Temple and Schur bounds for Mn₄ as a cubane

All 4 sites are Mn³⁺ (s = 2). H = Σ J Sᵢ·Sⱼ over 6 bonds (model values, cm⁻¹):
J = 6 on 1–2, 1–3, 1–4, 3–4
J = 5 on 2–4
J = 4 on 2–3
Bound E(S), the lowest energy of total spin S, and find the ground state's spin.

Bounds are rounded outwards (lower ones down, upper ones up), and the squared elements w and the terms of Schur's sum are rounded up. Errors and differences come from the printed numbers.

With S(…) summing spins, H is H₀ = 4 S₂·S₃ + 6 S₁·S(2,3) + 6 S(1,2,3)·S₄ plus V = −S₂·S₄. If S(2,3) and S(1,2,3) have spins a and b, H₀ has Kambe's levels ε = −a(a+1) + 3 S(S+1) − 60. Also −S₂·S₄ ≥ −2×2 = −4.

By Weyl, a sector's nth level is at least its nth ε − 4; ρ is this bound for n = 2. Its first Kambe state has ⟨H⟩ = η ≥ E, where each bond of V adds J × projection factors × the dot product of the groups it joins. V's squared elements w to other states follow from 6j symbols, and only nonzero ones are listed. Temple gives E ≥ η − Σw/(ρ − η) if η < ρ. The Schur complement gives E ≥ L if L < ρ and Σ w/(ε − 4 − L) ≤ η − L.

S = 0, 5 multiplets: (a, b) = (4, 2) at ε = −80, (3, 2) at −72, (2, 2) at −66, (1, 2) at −62, …
  η = −80 − 1×(5/6)×(−6) = −75, and ρ = −76.
  To (3, 2) at −72: w < 1.286
  Temple fails, as η ≥ ρ.
  Schur: L = −76.74 works, as 1.286/0.74 ≤ 1.7379 ≤ 1.74.

S = 1, 12 multiplets: (a, b) = (4, 2) at ε = −74, (4, 3) at −74, (3, 1) at −66, (3, 2) at −66, …
  η = −74 − 1×(5/6)×(−5) = −419/6, between −69.8334 and −69.8333. The lowest ε is degenerate, so Weyl's E ≥ −78 stands.

Diagonalization certifies −75.221072 ≤ E(0) ≤ −75.221071. Errors from that upper end, relative to η − E ≈ −75 + 75.221071 = 0.221071, with Schur and Ritz keeping the lowest Kambe states exactly:
  Weyl: ≥ −84 (3971%)
  1 state: ≥ −76.74 (687%), ≤ −75 (100%)
  2 states: ≥ −75.236 (6.8%), ≤ −75.207 (6.4%)
  3 states: ≥ −75.22142 (0.16%), ≤ −75.22028 (0.36%)
  4 states: ≥ −75.221090 (<0.01%), ≤ −75.221023 (0.022%)
Second-order perturbation theory, −75 − 1.286/8 ≈ −75.161, is too high by 27% of η − E.

For other spins Weyl gives E(2) ≥ −66 from (4, 2), E(3) ≥ −48 from (4, 2), E(4) ≥ −24 from (4, 2), and no less for the rest. That leaves S = 0 and 1 open. With every sector diagonalized, E(0) ≤ −75.221071 and any other spin has E ≥ −70.9571, so 0 is lowest, by at least 4.263971 cm⁻¹.